Relaxation rate of a birth–death process with self-repressed production

A count n = 0, 1, 2, … rises by one at rate b(n) = 0.1n(n − 1) + 10/(n + 2) (pairwise autocatalysis + self-repressed production) and falls by one at rate d(n) = 0.25n(n + 2) + 0.5 min(n, 2) (recombination with an excess partner + service). Bound the generator's gap Δ, with no cut-off on n.

Bounds are rounded outwards (lower ones down, upper ones up), and the constant B in Hardy's inequality is rounded up. Percentages come from the printed bounds.

For any observable f, the differences f(n+1) − f(n) decay under a tridiagonal matrix whose row n is −d(n), a(n) = b(n) + d(n+1), −b(n+1). Constants drop out, so its lowest level is Δ. A positive trial vector with successive ratios v(n) gives Chen's Barta-type bound Δ ≥ inf κ(n), κ = a(n) − d(n)/v(n−1) − b(n+1)v(n).
With v = 1, κ = (6n³ + 45n² + 111n + 290)/[20(n + 2)(n + 3)] for n ≥ 2, and runs 35/12, 143/60, 1.85, 119/60, 2.19, 17/7, …. Its least value is at n = 2, so Δ ≥ 37/20.

From π(n+1)/π(n) = b(n)/d(n+1), the equilibrium π runs 0.075, 0.301, 0.335, 0.190, 0.071, 0.021, 0.0055, …, with median 2. Hardy's inequality gives Δ ≥ 1/(4B), where B is the largest product of a tail's probability and the resistance Σ1/(πb) between it and the median. From the unrounded π, the largest on each side are 0.376435 × 0.996189 for n ≤ 1 and 0.288957 × 1.10688 for n ≥ 3. So Δ ≥ 1/(4 × 0.376) ≥ 0.664.

To force κ ≥ x, take p(n) = b(n+1)v(n) from the pivots p(n) = a(n) − x − b(n)d(n)/p(n−1):
n | b | d | a | p at x = 2.18, rounded down | at 2.19, up
0 | 5 | 0 | 6.25 | 4.07 | 4.06
1 | 10/3 | 1.25 | 19/3 | 3.129 | 3.118
2 | 2.7 | 3 | 7.45 | 2.681 | 2.663
3 | 2.6 | 4.75 | 9.6 | 2.813 | 2.773
4 | 43/15 | 7 | 757/60 | 3.303 | 3.191
5 | 24/7 | 9.75 | 115/7 | 4.127 | 3.763
6 | 4.25 | 13 | 21 | 5.432 | 4.128
7 | 239/45 | 16.75 | 1184/45 | – | 2.571
8 | 6.6 | 21 | 32.35 | – | −23.74
As p(6) ≥ b(7), continue with v = 1. Then κ(7 + j) − 2.18 ≥ (30j³ + 637j² + 3973j + 7030)/[100(j + 9)(j + 10)] ≥ 0, so Δ ≥ 2.18. The pivot −23.74 shows that a finite block has a level at or below 2.19, so Δ ≤ 2.19.

The same two tests, with x optimized:
pivots kept | tail v | Δ ≥ | Δ ≤ | width over the best upper bound | seconds
2 | 21/20 | 1.86 | 4.26 | 110% | 0.06
4 | 1 | 2.168 | 2.59 | 19% | 0.09
6 | 1 | 2.1771 | 2.246 | 3.2% | 0.07
8 | 1 | 2.18308 | 2.1918 | 0.40% | 0.07
10 | 1 | 2.18395 | 2.18491 | 0.044% | 0.07
12 | 1 | 2.18404 | 2.18415 | 0.0050% | 0.08
14 | 1 | 2.18405 | 2.18407 | <0.001% | 0.07

So 2.18405 ≤ Δ ≤ 2.18407, a width of under 0.001% of the upper bound. Hardy reaches 30% of that bound, and v = 1 reaches 85%. The test function n has ⟨b⟩/Var n ≈ 3.09/1.40, about 1.01 times that bound (uncertified).